Order of two Bloch levels at k = (0, 1, 0) in a base-centred monoclinic lattice with space group Cc

A particle in the infinite continuum has H = −∇² + V, with

V = −2 C₁ − 0.6 C₂ + 1.5 C₃
C₁ = sin x cos y
C₂ = sin 2x
C₃ = sin(x + z) sin y

The coordinates are the phases bᵢ·r of the conventional cell's reciprocal basis, so ∇² = ∂x² + 0.5∂x∂z + 0.75∂y² + 2∂z², with energies in units of ħ²b₁²/2m. Reciprocal vectors G = (h, j, l) have integer entries with h + j even, and |G|² = h² + 0.5hl + 0.75j² + 2l².

At Bloch vector k = (0, 1, 0), sector A is even under (x, y, z) → (x, −y, z + π). Sector B is odd under (x, −y, z + π). Bound their lowest levels, E_A and E_B, and Δ = E_B − E_A.

Bounds are rounded outwards (lower ones down, upper ones up). Percentages and bounds on Δ come from the printed numbers.

Term by term V ≥ −(2×1 + 0.6×1 + 1.5×1) = −4.1, and subdividing the cell proves V ≥ v = −2.82.

Sector A has symmetrized waves of kinetic energy 0.75, 1, 1, …, of which ten are needed.

function | kinetic energy t | mean square
f₁ = cos y | 0.75 | 1/2
f₂ = cos x | 1 | 1/2
f₃ = sin x | 1 | 1/2
f₄ = sin y cos z | 2.75 | 1/4
f₅ = sin x cos 2y | 4 | 1/4
f₆ = cos 2x cos y | 4.75 | 1/4
f₇ = sin 2x cos y | 4.75 | 1/4
f₈ = sin(x + z) sin 2y | 6.5 | 1/4
f₉ = cos(2x + z) sin y | 7.75 | 1/4
f₁₀ = cos 3x | 9 | 1/2

C₁f₁ = (1/2) f₃ + (1/2) f₅
C₂f₁ = f₇
C₃f₁ = (1/2) f₈
Vf₁ = −f₃ − f₅ − 0.6 f₇ + 0.75 f₈
C₁f₃ = (1/2) f₁ − (1/2) f₆
C₂f₃ = (1/2) f₂ − (1/2) f₁₀
C₃f₃ = (1/2) f₄ − (1/2) f₉
Vf₃ = −f₁ − 0.3 f₂ + 0.75 f₄ + f₆ − 0.75 f₉ + 0.3 f₁₀

So f₁ has energy θ = 0.75, and squared couplings (after normalization) w₃ = 1² = 1, w₅ = 1²/2 = 0.5, w₇ = 0.6²/2 = 0.18 and w₈ = 0.75²/2 = 0.28125. Orthogonal to f₁ and f₃, H ≥ t + v ≥ 1 − 2.82 = −1.82. So E = −1.87 is a lower bound if the Schur complement of H − E on f₁ and f₃ is nonnegative. Each other function lowers that by at most the product of its couplings over t + v − E, which leaves 1/2 × [[a, b], [b, c]], with
a = 2.62 − 0.5/3.05 − 0.18/3.8 − 0.28125/5.55 ≥ 2.358
c = 2.87 − 0.09/0.05 − 0.28125/1.8 − 0.5/3.8 − 0.28125/6.8 − 0.09/8.05 ≥ 0.729
b = −1
As a > 0 and ac ≥ b², E_A ≥ −1.87. From above, f₁ + u f₃ has energy (0.75 − 2 u + u²)/(1 + u²), and u = 0.88 gives E_A ≤ −0.13.

Sector B starts at t = 0.75, 2.5, 2.5, …, of which ten are needed.

function | t | mean square
g₁ = sin y | 0.75 | 1/2
g₂ = cos(x − z) | 2.5 | 1/2
g₃ = cos y cos z | 2.75 | 1/4
g₄ = sin(x + z) | 3.5 | 1/2
g₅ = sin x sin 2y | 4 | 1/4
g₆ = sin 2x sin y | 4.75 | 1/4
g₇ = sin(x + z) cos 2y | 6.5 | 1/4
g₈ = cos(2x + z) cos y | 7.75 | 1/4
g₉ = cos(3x + z) | 12.5 | 1/2
g₁₀ = cos(2x + 2z) sin y | 14.75 | 1/4

C₁g₁ = (1/2) g₅
C₂g₁ = g₆
C₃g₁ = (1/2) g₄ − (1/2) g₇
Vg₁ = 0.75 g₄ − g₅ − 0.6 g₆ − 0.75 g₇
C₁g₄ = (1/2) g₃ − (1/2) g₈
C₂g₄ = (1/2) g₂ − (1/2) g₉
C₃g₄ = (1/2) g₁ − (1/2) g₁₀
Vg₄ = 0.75 g₁ − 0.3 g₂ − g₃ + g₈ + 0.3 g₉ − 0.75 g₁₀

Here θ = 0.75, and w₄ = 0.75² = 0.5625, w₅ = 1²/2 = 0.5, w₆ = 0.6²/2 = 0.18 and w₇ = 0.75²/2 = 0.28125. Keeping g₁ and g₄, with E = −0.39 below 2.5 − 2.82:
a = 1.14 − 0.5/1.57 − 0.18/2.32 − 0.28125/4.07 ≥ 0.674
c = 3.89 − 0.09/0.07 − 0.5/0.32 − 0.5/5.32 − 0.09/10.07 − 0.28125/12.32 ≥ 0.916
b = 0.75
As a > 0 and ac ≥ b², E_B ≥ −0.39. From above, g₁ + u g₄ has energy (0.75 + 1.5 u + 3.5 u²)/(1 + u²), and u = −0.25 gives E_B ≤ 0.56.

So far −0.26 ≤ Δ ≤ 2.43, which leaves the order open. Now let P project on a sector's n functions of least kinetic energy, listed above or not. Ritz's upper bound ignores the rest. Schur's lower bound keeps the couplings to them, but lowers V to −2.82 among them. Aronszajn's lowers W = V + 2.82 ≥ 0 to WP(PWP)⁻¹PW, and also bounds the second level, which Temple's inequality needs.

sector | n | Ritz (upper) | Schur | Aronszajn | Temple | (upper − best lower)/splitting | time
A | 1 | 0.75 | −2.20 | −1.86 | no bound | 369% | 4 ms
A | 3 | −0.16 | −0.74 | −0.63 | no bound | 66% | 5 ms
A | 7 | −0.26 | −0.54 | −0.49 | −1.24 | 33% | 5 ms
A | 16 | −0.383 | −0.425 | −0.421 | −0.608 | 5.4% | 5 ms
A | 36 | −0.4093 | −0.4119 | −0.4118 | −0.4363 | 0.35% | 8 ms
A | 85 | −0.411412 | −0.411437 | −0.411437 | −0.411899 | 0.0035% | 19 ms
A | 191 | −0.41143386 | −0.41143401 | −0.41143401 | −0.41143863 | 2.1×10⁻⁵% | 64 ms
B | 1 | 0.75 | −0.33 | −0.33 | no bound | 153% | 4 ms
B | 3 | 0.75 | −0.38 | −0.12 | no bound | 123% | 4 ms
B | 7 | 0.54 | −0.06 | 0.05 | −1.33 | 69% | 4 ms
B | 17 | 0.315 | 0.287 | 0.290 | 0.175 | 3.5% | 5 ms
B | 40 | 0.2997 | 0.2954 | 0.2955 | 0.2592 | 0.59% | 9 ms
B | 89 | 0.296230 | 0.296185 | 0.296187 | 0.295441 | 0.0061% | 20 ms
B | 196 | 0.29619085 | 0.29619078 | 0.29619078 | 0.29618892 | 9.9×10⁻⁶% | 64 ms

Hence 0.70762464 ≤ Δ ≤ 0.70762486, and A is lower. Among all the levels at this k (uncertified), E_A is band 1 and E_B is band 2.

First-order perturbation theory gives Δ = 0, missing the splitting. Second order gives 0.75 − 1/0.25 − 0.5/3.25 − 0.18/4 − 0.28125/5.75 ≈ −3.4978 for A, which is provably too low, by about 436% of |Δ|. For B it gives 0.75 − 0.5625/2.75 − 0.5/3.25 − 0.18/4 − 0.28125/5.75 ≈ 0.2977, which is provably too high, by about 0.21% of |Δ|.

Against E_A ≈ −0.411, at n = 7 the Ritz value, −0.263, is 0.148 too high and the Schur bound, −0.535, is 0.124 too low. The omitted part of the state has mean kinetic energy 5.5 and mean potential −0.5 (uncertified), where the bound assumes −2.82. Giving every omitted function the least of their kinetic energies, 4.75, makes the Schur bound −0.603, which multiplies its error by 1.5. Using the floor −4.1 instead makes the Schur bound −0.728, which multiplies its error by 2.6.